An electron in a nanocrystal of cubic symmetry with 42 facets

In nm, the crystal is cut out by x ≤ 6, x + y ≤ 8 and 3x + y + z ≤ 19, with their images under every permutation and sign change of x, y and z. Bound the lowest eigenvalue λ of the continuum −∇² with hard walls, and the confinement energy 38.1λ/m meV for an effective mass of m = 0.2 electron masses.

Bounds are rounded outwards (lower ones down, upper ones up). Gaps, percentages and energies in meV come from the printed bounds.

facet | copies | corners | area | distance from (0, 0, 0) | copies×area/distance
x = 6 | 6 | (6, 0, −1), (6, 1, 0), (6, 0, 1), (6, −1, 0) | 2 | 6 | 2
x + y = 8 | 12 | (4, 4, −3), (5/2, 11/2, 0), (4, 4, 3), (11/2, 5/2, 0) | 9√2 | 4√2 | 27
3x + y + z = 19 | 24 | (6, 0, 1), (6, 1, 0), (11/2, 5/2, 0), (4, 4, 3), (19/5, 19/5, 19/5), (4, 3, 4), (11/2, 0, 5/2) | 18√11/5 | 19√11/11 | 4752/95

The volume is 24 + 288 + 2736/5 = 4296/5, and a ball of that volume has a lower level (Faber–Krahn), so λ ≥ 0.2837. A trial state that is constant on scaled copies of the surface gives λ ≤ π²Σ(area/distance)/(3×volume) ≈ π²×79.021/(3×859.20), at most 0.3026.

The section at height z or −z has the area S = 110 − 4z − 2z² for 0 ≤ z ≤ 1, 334/3 − 20z/3 − 2z²/3 for 1 ≤ z ≤ 5/2, 78 + 20z − 6z² for 5/2 ≤ z ≤ 3, 87 + 14z − 5z² for 3 ≤ z ≤ 19/5, −274 + 204z − 30z² for 19/5 ≤ z ≤ 4, 238 − 52z + 2z² for 4 ≤ z ≤ 11/2 and 722 − 228z + 18z² for 11/2 ≤ z ≤ 6. By Faber–Krahn in the plane it costs at least V = (2.4048255…)²π/S, so the lowest level of −f″ + Vf is a lower bound. With each slab's least V, integrate −f″ + Vf = 0.261f downwards from f(6) = 0:

down to z | largest S | V ≥ | −f′/f
5.6 | 9.680 | 1.87 | 2.71
5.2 | 21.68 | 0.838 | 1.43
4.8 | 34.48 | 0.526 | 0.981
4.4 | 47.92 | 0.379 | 0.740
4 | 62.00 | 0.293 | 0.581
3.6 | 72.60 | 0.250 | 0.468
3.2 | 80.60 | 0.225 | 0.382
2.8 | 86.96 | 0.208 | 0.313
2.4 | 91.49 | 0.198 | 0.255
2 | 95.33 | 0.190 | 0.206
1.6 | 98.96 | 0.183 | 0.161
1.2 | 102.4 | 0.177 | 0.120
0.8 | 105.5 | 0.172 | 0.080
0.4 | 108.1 | 0.168 | 0.041
0 | 110.0 | 0.165 | 0.0026

With no node and f still growing at the middle, λ ≥ 0.261. Among states even under x → −x, y → −y and z → −z, Liu's Crouzeix–Raviart bound (13275 faces) puts the first two levels above 0.274 and 0.835. Given the second, Lehmann–Goerisch turns each Ritz upper bound into a lower one, here with polynomials on 108 tetrahedra:

degree | functions | lower | upper | gap/upper | time
2 | 163 | 0.2850 | 0.2905 | 1.9% | 30 ms
3 | 528 | 0.28673 | 0.28719 | 0.16% | 70 ms
4 | 1226 | 0.28687 | 0.28700 | 0.045% | 0.1 s
6 | 4053 | 0.286920 | 0.286944 | 0.0084% | 0.6 s

With 0.286920 ≤ λ ≤ 0.286944, the energy is 54.6582 to 54.6629 meV, of which Faber–Krahn proves 99% and the slices 91%. The lowest level that is odd under x → −x lies in [0.58641, 0.58677], by the same method, so it is 57.048 to 57.122 meV higher.